Weighted clusters for the spin-1/2 Heisenberg model on the trellis lattice, J = (1, 0.6, 1)

Spins 1/2 sit on the infinite trellis lattice (3³.4²). Its 2D cell has two sites (A1, A2), and A1(1,0) is A1 shifted by (1,0) cells. Each cell's five bonds form three symmetry classes:
class 1, J₁ = 1: A1–A1(1,0), A2–A2(1,0) (making chains)
class 2, J₂ = 0.6: A1–A2, A1–A2(1,0) (making chains)
class 3, J₃ = 1: A1–A2(0,1) (making dimers)
H = Σ J Sᵢ·Sⱼ counts each bond once, with ħ = 1. Bound the ground-state energy per site, e.

Bounds are rounded outwards (lower ones down, upper ones up). Unless stated otherwise, gaps and percentages come from the printed numbers.

Let c₁, c₂, c₃ be the means of ⟨S·S⟩ over each class. Then e = c₁ + 0.6 c₂ + 0.5 c₃. Adding angular momenta shows 2c₁ + c₂ + c₃ ≥ −3/2 on a four-arm star (A1, A2, A1(1,0), A1(−1,0), A2(0,1)) and 2c₁ + 2c₂ + c₃ ≥ −7/4 on a five-arm star (A1, A2, A1(1,0), A1(−1,0), A2(1,0), A2(0,1)). Multiplying by 0.4 and 0.1 and summing gives e ≥ −0.7750.

Any state bounds e from above. These repeat a unit along the given cell vectors, perhaps with commuting or disjoint gates on top, so that interval arithmetic can evaluate them on the infinite lattice.
optimized unit | repeated by | e ≤
18 unentangled spins | (4,1) (1,−2) | −0.3859
18 spins with 45 commuting gates exp(−iθSᶻSᶻ), one a bond, in local axes | (4,1) (1,−2) | −0.5248
one 14-site cluster | (3,−1) (1,2) | −0.5542
one 14-site cluster joined by three 4-site and one 2-site gate | (3,−1) (1,2) | −0.5656

For Anderson's cluster bound, spread one cell's total couplings, 2 for c₁, 1.2 for c₂ and 1 for c₃, over the matching terms in a cluster, to make an operator W. Averaged over its symmetry copies, ⟨W⟩ = 2e in the ground state, so e ≥ λ/2 for its lowest eigenvalue λ. The weights can be tuned, and other terms added with weights that cancel over equivalent places, since neither changes that average. These are six of 50 clusters tried with tuned weights, each the best trade-off of bound and simplicity in its size range, except III, picked as a weaker contrast:
I, A1 with its five neighbours: A1, A2(0,1), A2, A2(1,0), A1(1,0), A1(−1,0)
II, a class-2 bond with its six neighbours: A1, A2, A1(−1,0), A2(1,0), A1(1,0), A2(−1,0), A1(0,−1), A2(0,1)
III, a square with two of its ten neighbours and two further sites: A1, A1(1,0), A2(1,1), A2(0,1), A1(0,1), A2(1,0), A1(1,−1), A2(0,2)
IV, a triangle with six of its seven neighbours and two further sites: A1, A2, A2(1,0), A1(1,0), A1(−1,0), A2(−1,0), A2(2,0), A1(0,−1), A1(1,−1), A1(−1,−1), A1(2,−1)
V, a triangle with its seven neighbours and three further sites: A1, A2, A2(1,0), A2(0,1), A1(0,−1), A1(1,−1), A2(1,−1), A1(1,0), A1(−1,0), A2(−1,0), A2(2,0), A1(−1,−1), A1(2,−1)
VI, a square with its ten neighbours and two further sites: A1, A1(1,0), A2(1,1), A2(0,1), A1(0,1), A2(1,0), A1(1,−1), A2(0,2), A2, A1(1,1), A1(−1,1), A2(2,0), A1(−1,0), A1(2,0), A2(−1,1), A2(2,1)

The table has certified lower bounds on e, with the number of free weights in brackets. The gap is from a row's best bound to the best trial state's energy, relative to that energy's magnitude, 0.5656.
cluster | sites | bonds by class | equal weights | tuned weights | added pair terms | added four-site terms | gap | seconds
I | 6 | 3+4+1 | −0.7594 | −0.6392 (2) | none free | none free | 13% | <0.1
II | 8 | 4+5+2 | −0.6996 | −0.6370 (3) | −0.6364 (6) | −0.6360 (26) | 12% | 0.1
III | 8 | 2+4+4 | −0.9511 | −0.8119 (1) | −0.8104 (2) | none free | 43% | 0.1
IV | 11 | 8+6+4 | −0.6793 | −0.6206 (7) | −0.6160 (17) | not run | 8.9% | 0.3
V | 13 | 8+8+5 | −0.6539 | −0.6157 (9) | −0.6135 (25) | not run | 8.5% | 2
VI | 16 | 10+12+6 | −0.6498 | −0.6136 (6) | −0.6115 (16) | not run | 8.1% | 18
On VI, tuned weights close 43% of the gap from −0.6498 and added pair terms 2.5%. The 6 sites of I beat the 8 of III by 0.1712.

Number the sites of V from 1 to 13. Each row's terms share its weight evenly.
for | terms | equal weight | mean in a ground state of that W | tuned weight
c₁ | 1–8, 1–9 | 0.5 | −0.432 | 0.08
c₁ | 2–3 | 0.25 | −0.280 | 0.56
c₁ | 2–10, 3–11 | 0.5 | −0.476 | 0.56
c₁ | 5–6 | 0.25 | −0.265 | 0.41
c₁ | 5–12, 6–13 | 0.5 | −0.477 | 0.39
c₂ | 1–2, 1–3 | 0.3 | −0.063 | 0.4
c₂ | 2–9, 3–8 | 0.3 | 0.041 | 0.37
c₂ | 5–7, 6–7 | 0.3 | −0.104 | 0.26
c₂ | 8–11, 9–10 | 0.3 | −0.117 | 0.17
c₃ | 1–4 | 0.2 | −0.355 | 0.03
c₃ | 2–5, 3–6 | 0.4 | −0.379 | 0.97
c₃ | 10–12, 11–13 | 0.4 | −0.458 | 0
Equal weights let c₁ be −0.477 on 5–12 but −0.265 on the equivalent 5–6. Tuning gives these two terms the weights 0.20 and 0.41, and both means become −0.383 in a mixture of the tuned W's lowest states. For total Sᶻ = 1/2, 3/2, 5/2, 7/2, 9/2, W's lowest levels are −1.2315, −1.2315, −1.1714, −1.0999, −0.9604, and no other sector goes below the least of them. With these rounded weights, interval Cholesky factorization proves W ≥ −1.2315, so e ≥ −0.6158. The table's −0.6157 comes from a separate certificate, with the weights tuned to seven decimals.

That optimum still tells apart operators that the lattice makes equivalent. Added terms equalize the sets (a), (b) and (c) in turn, each the best of up to four tried, using ten of the 16 further free weights.
set | added terms | mean just before its turn | weight
(a) | S·S on 2–6, 3–5 | 0.217 | −0.13
(a) | S·S on 2–12, 3–13 | 0.215 | −0.42
(a) | S·S on 4–8, 4–9 | 0.233 | 0.03
(a) | S·S on 5–10, 6–11 | 0.221 | 0.52
(b) | S·S on 1–5, 1–6 | 0.019 | 0.01
(b) | S·S on 2–4, 3–4 | 0.024 | 0.03
(b) | S·S on 2–7, 3–7 | 0.018 | −0.12
(b) | S·S on 5–9, 6–8 | 0.042 | 0.13
(b) | S·S on 8–13, 9–12 | −0.004 | −0.05
(c) | S·S on 1–12, 1–13 | −0.074 | −0.04
(c) | S·S on 4–10, 4–11 | −0.051 | 0.02
(c) | S·S on 5–8, 6–9 | −0.073 | −0.01
(c) | S·S on 7–10, 7–11 | −0.048 | 0.03
The twelve earlier weights are now 0.09, 0.89, 0.92, 0.04, 0.06, 0.52, 0.48, 0.07, 0.13, 0.04, 0.96, 0. With this rounding, W ≥ −1.2276, so e ≥ −0.6138, a gain of 0.002. With unrounded weights, the three steps bring 25%, 59% and 16% of the gain. The table's −0.6135 comes from a separate certificate, with all 25 free weights tuned to seven decimals.

The best lower bound is the table's entry for VI with added pair terms, whose certificate isn't printed. So −0.6115 ≤ e ≤ −0.5656, which is 0.1797 to 0.2256 below the unentangled state's −0.3859. Diagonalizing 18 sites with periods (4,1) (1,−2) gives an uncertified −0.5996.
uncertified mean | optimum of cluster VI | best trial state | difference × coefficient in e
c₁ | −0.3874 | −0.3271 | 0.0603
c₂ | −0.0332 | −0.0191 | 0.0085
c₃ | −0.4083 | −0.4543 | −0.0230
The last column adds up to 0.0458, which differs from cluster VI's gap of 0.0459 owing to rounding.

Retuning cluster V, without added terms, at other values of J₃ gives these bounds, beside its uncertified means:
J₃ | e ≥ | c₁ | c₂ | c₃
0.25 | −0.5142 | −0.48 | −0.03 | −0.12
0.5 | −0.5358 | −0.46 | −0.04 | −0.22
0.75 | −0.5699 | −0.42 | −0.04 | −0.32
1.25 | −0.6715 | −0.34 | −0.05 | −0.48
1.5 | −0.7354 | −0.30 | −0.05 | −0.54
2 | −0.8808 | −0.23 | −0.05 | −0.62
Used as a trial state at another J₃, the original ground state has energy e + (0.5 c₃)(J₃ − 1), which can't be below that row's bound. Since e ≤ −0.5656, J₃ = 2 gives c₃ ≥ (−0.8808 + 0.5656)/0.5 ≥ −0.631 and J₃ = 0.25 gives c₃ ≤ (−0.5142 + 0.5656)/(−0.375) ≤ −0.137.